Diffusion coefficient of a lattice gas whose particles have two internal states

Each site of an infinite chain is empty (0) or holds one particle, in state X or Y. Strings of adjacent sites change at these rates, which add where two rules make the same change:
X0 ⇌ 0X: 4 both ways
Y0 ⇌ 0Y: 1 both ways
X ⇌ Y: 1/4 forward, 1/6 back
XY ⇌ YY: 1 forward, 2/3 back
YX ⇌ YY: 1 forward, 2/3 back
In equilibrium the sites are independent, and 0, X, Y have probabilities 3/8, 1/4, 3/8. Particles are conserved, so there is no gap: if nothing else is conserved, hydrodynamics predicts that a wave of small wave number k relaxes at the rate Dk². Bound the Green–Kubo coefficient D.

Bounds are rounded outwards (lower ones down, upper ones up). Percentages come from the printed bounds, and the one after “at least” is rounded down.

The density is 5/8, and the particle number's variance per site is χ = 15/64. By the Varadhan–Spohn formula, Dχ is the infimum of ΣPc(d + δG)². The sum is over the forward moves, of probability P, rate c and particle displacement d, and δG is the change in any weighted count G of local patterns. G = 0 gives Dχ ≤ (3/32)(4) + (9/64) = 33/64, so D ≤ 11/5.

Upper bounds. Let N count a pattern, with * for any site. Scaling one count optimally removes b²/A, where b = ΣPc·d·δG and A = ΣPc·δG². For G = N(XY) − N(YX), the flux Pc splits by (d, δG), apart from (0, 0), as (0, −1): 51/1024, (0, 1): 51/1024, (1, −2): 9/1024, (1, −1): 27/512, (1, 0): 231/1024, (1, 1): 45/256, (1, 2): 27/512. The distinct gains from a pattern of up to 3 sites that contains no 0, alone or less its mirror image:
G | b | A | D ≤
N(XY) | 27/256 | 79/256 | 2.047
N(XXY) | 27/1024 | 337/4096 | 2.164
N(XYY) | 81/2048 | 0.1536 | 2.157
N(XY) − N(YX) | 27/128 | 147/256 | 1.870
N(XXY) − N(YXX) | 27/512 | 519/4096 | 2.107
N(XYY) − N(YYX) | 81/1024 | 0.2631 | 2.099
Together, N(XY) − N(YX), N(X*Y) − N(Y*X) and N(XYY) − N(YYX) have A = [[9408,−3744,3384], [−3744,9408,1602], [3384,1602,4311]]/16384 and b = (27/128, 0, 81/1024). The weights −A⁻¹b = (−0.553, −0.259, 0.230) remove b·A⁻¹b, and give D ≤ 1.780.

Lower bounds. Take other reversible rates a, of either sign, on the same moves, such that forward minus backward rates in a window equal h(window less its last site) − h(window less its first). Then ΣPa·δG = 0 for every G, and Cauchy–Schwarz gives Dχ ≥ (ΣPad)²/Σ(Pa²/c).
With each rule padded to 2 sites (an odd extra site goes on the right), take a = 5 for X0→0X (c = 4), 4 for Y0→0Y (c = 1), 1 for XY→YY (c = 5/4), −1 for YX→YY (c = 1), and otherwise 0. Here c counts only the rules as padded. Then h = 5[X] + 4[Y], where brackets test a pattern. So Dχ ≥ (33/32)²/(1923/640), and D ≥ 968/641.
With each rule padded to 3 sites (an odd extra site goes on the right), take a = 29 for X00→0X0 (c = 4), 29 for X0X→0XX (c = 4), 29 for X0Y→0XY (c = 4), 20 for Y00→0Y0 (c = 1), 20 for Y0X→0YX (c = 1), 20 for Y0Y→0YY (c = 1), 3 for 0XX→0YX (c = 1/4), 3 for 0XY→0YY (c = 1/4), −3 for XX0→XY0 (c = 1/4), −7 for YX0→YY0 (c = 5/4), −4 for YXX→YYX (c = 5/4), −4 for YXY→YYY (c = 5/4), 4 for XY0→YY0 (c = 1), 4 for XYX→YYX (c = 1), 4 for XYY→YYY (c = 1), and otherwise 0. Here c counts only the rules as padded. Then h = 29[X*] − 3[XX] − 3[XY] + 20[Y*] + 2[YX] + 2[YY]. So Dχ ≥ (177/32)²/(52827/640), and D ≥ 1.581.

Optimizing over all patterns, or all such rates, within a window:
sites | independent choices of a | D ≥ | D ≤ | seconds
2 | 2 | 1.5106 | 1.870 | <0.01
3 | 4 | 1.581 | 1.780 | 0.01
4 | 15 | 1.650 | 1.749 | 0.08
5 | 41 | 1.680 | 1.739 | 1
6 | 128 | 1.700 | – | 1

So 1.700 ≤ D ≤ 1.739, a width of 2.2% of the upper bound. The uncorrelated estimate G = 0 is too high by at least 26%. With the same rates at other densities (a on 5 sites, G on 4):
density | bound from G = 0 | D ≥ | D ≤
5/32 | 2.200 | 1.944 | 2.029
5/14 | 2.200 | 1.786 | 1.879
5/6 | 2.200 | 1.633 | 1.682
15/16 | 2.200 | 1.615 | 1.656